A one-dimensional mixture of four Bose gases with contact repulsion

Spinless particles fill an infinite line, with ħ = 1, total density 1 and pair potentials λc δ(x − x′). We bound the ground-state energy per particle, E, at λ = 0.02, 0.1, 1 and 2.

Species | Density | Mass | c with A | c with B | c with C | c with D
A (boson) | 0.1 | 1 | 4 | 1 | 1 | 4
B (boson) | 0.4 | 4 | 1 | 4 | 5 | 3
C (boson) | 0.1 | 1.25 | 1 | 5 | 5 | 4
D (boson) | 0.4 | 1 | 4 | 3 | 4 | 4

Bounds on E and e(γ) are rounded outwards (lower ones down, upper ones up). Gaps come from the printed numbers.

A Lieb–Liniger gas of density n, inverse mass μ and coupling g has the energy density μn³e(γ)/2, with γ = g/(μn). Here e rises from γ at weak coupling to π²/3, and is enclosed from its integral equation, at the unrounded γ. The lowest state of any symmetry is bosonic, so this is a lower bound for any set of species that share μ and g. Split H into such pieces, where the μ's of those that hold a species add to at most its 1/mass, and the g's of those that hold a pair to at most its λc. The pieces' energies add to a lower bound.

λ | Piece | n | μ | g | γ | e(γ) ≥ | Energy
0.02 | ABCD | 1 | 0.077 | 0.02 | 0.260 | 0.2079 | 0.00800
0.02 | BCD | 0.9 | 0.14 | 0.04 | 0.317 | 0.2480 | 0.01266
0.02 | AD | 0.5 | 0.32 | 0.0081 | 0.0506 | 0.04595 | 0.00092
0.02 | BC | 0.5 | 0.033 | 0.02 | 1.21 | 0.7388 | 0.00152
0.02 | CD | 0.5 | 0.459 | 0.0119 | 0.0519 | 0.04701 | 0.00135
0.02 | A | 0.1 | 0.603 | 0.0519 | 0.861 | 0.5689 | 0.00017
0.02 | C | 0.1 | 0.091 | 0.0081 | 0.890 | 0.5841 | 0.00003
So E ≥ 0.0246. Unused coupling: AD 0.0519, BC 0.02, CD 0.0081.
0.1 | ABCD | 1 | 0.084 | 0.1 | 1.19 | 0.7290 | 0.03062
0.1 | BCD | 0.9 | 0.144 | 0.2 | 1.54 | 0.8797 | 0.04617
0.1 | AD | 0.5 | 0.32 | 0.041 | 0.256 | 0.2054 | 0.00411
0.1 | BC | 0.5 | 0.0218 | 0.1 | 9.17 | 2.248 | 0.00306
0.1 | CD | 0.5 | 0.452 | 0.0588 | 0.260 | 0.2082 | 0.00588
0.1 | A | 0.1 | 0.596 | 0.259 | 4.35 | 1.652 | 0.00049
0.1 | C | 0.1 | 0.0982 | 0.0412 | 4.20 | 1.623 | 0.00008
So E ≥ 0.0904. Unused coupling: AD 0.259, BC 0.1, CD 0.0412, DD 0.0002.
1 | ABCD | 1 | 0.13 | 1 | 7.69 | 2.116 | 0.1375
1 | BCD | 0.9 | 0.116 | 1.3 | 12.5 | 2.458 | 0.1039
1 | AD | 0.5 | 0.58 | 1.34 | 4.62 | 1.703 | 0.0617
1 | CD | 0.5 | 0.168 | 0.36 | 4.29 | 1.641 | 0.0172
1 | A | 0.1 | 0.29 | 1.66 | 57.2 | 3.071 | 0.0004
1 | B | 0.4 | 0.004 | 1.7 | 1060 | 3.277 | 0.0004
1 | C | 0.1 | 0.386 | 2.34 | 60.6 | 3.083 | 0.0006
So E ≥ 0.321. Unused coupling: AD 1.66, BC 2.7, BD 0.7, CD 1.34.
2 | ABCD | 1 | 0.18 | 2 | 11.1 | 2.383 | 0.2145
2 | BCD | 0.9 | 0.07 | 1.6 | 25.4 | 2.829 | 0.0722
2 | AD | 0.5 | 0.67 | 4 | 11.9 | 2.431 | 0.1018
2 | CD | 0.5 | 0.0778 | 0.4 | 10.3 | 2.330 | 0.0113
2 | A | 0.1 | 0.15 | 2 | 133 | 3.193 | 0.0002
2 | C | 0.1 | 0.4722 | 6 | 127 | 3.188 | 0.0008
So E ≥ 0.400. Unused coupling: AD 2, BB 4.4, BC 6.4, BD 2.4, CD 4.

From above, a group of species shares one Lieb–Liniger wavefunction, with μ averaged over its particles and g over its pairs. Groups that overlap are independent, and add the mean field λc n n′ for each two of their species. Separate domains divide the line; n is then the density inside one, and its energy is weighted by its share.

λ | Group | Domain (share) | n | μ | g | γ | e(γ) ≤ | Energy
0.02 | A | 1 (0.18) | 5/9 | 1 | 0.08 | 0.144 | 0.1222 | 0.00189
0.02 | C | 1 (0.18) | 5/9 | 0.8 | 0.1 | 0.225 | 0.1830 | 0.00226
0.02 | BD | 2 (0.82) | 40/41 | 0.625 | 0.07 | 0.115 | 0.09915 | 0.02359
Mean field adds 0.00111, so E ≤ 0.0289.
0.1 | A | 1 (0.45) | 2/9 | 1 | 0.4 | 1.80 | 0.9788 | 0.00242
0.1 | B | 1 (0.45) | 8/9 | 0.25 | 0.4 | 1.80 | 0.9788 | 0.03867
0.1 | CD | 2 (0.55) | 10/11 | 0.96 | 0.404 | 0.463 | 0.3431 | 0.06805
Mean field adds 0.00889, so E ≤ 0.1181.
1 | A | 1 (0.18) | 5/9 | 1 | 4 | 7.20 | 2.065 | 0.0319
1 | C | 1 (0.18) | 5/9 | 0.8 | 5 | 11.3 | 2.393 | 0.0295
1 | B | 2 (0.35) | 8/7 | 0.25 | 4 | 14.0 | 2.532 | 0.1654
1 | D | 3 (0.47) | 40/47 | 1 | 4 | 4.70 | 1.718 | 0.2489
Mean field adds 0.0556, so E ≤ 0.532.
2 | A | 1 (0.19) | 10/19 | 1 | 8 | 15.2 | 2.5796 | 0.0357
2 | C | 1 (0.19) | 10/19 | 0.8 | 10 | 23.8 | 2.8022 | 0.0310
2 | B | 2 (0.33) | 40/33 | 0.25 | 8 | 26.4 | 2.8456 | 0.2090
2 | D | 3 (0.48) | 5/6 | 1 | 8 | 9.60 | 2.2818 | 0.3169
Mean field adds 0.1053, so E ≤ 0.698.

Method | λ = 0.02 | λ = 0.1 | λ = 1 | λ = 2
E ≥, pieces of one species (0.03 s per λ) | 0.0101 | 0.0347 | 0.100 | 0.115
E ≥, pieces of up to two species (0.1 s) | 0.0191 | 0.0684 | 0.237 | 0.289
E ≥, pieces of up to three species (0.2 s) | 0.0240 | 0.0878 | 0.320 | 0.396
E ≥, pieces of up to four species (0.2 s) | 0.0246 | 0.0904 | 0.321 | 0.400
E ≤, all independent | 0.0312 | 0.1398 | 1.151 | 2.216
E ≤, one group | 0.0303 | 0.1266 | 0.608 | 0.791
E ≤, all apart | 0.0345 | 0.1380 | 0.585 | 0.737
E ≤, best grouping | 0.0289 | 0.1181 | 0.532 | 0.698
best gap/upper bound | 15% | 23% | 40% | 43%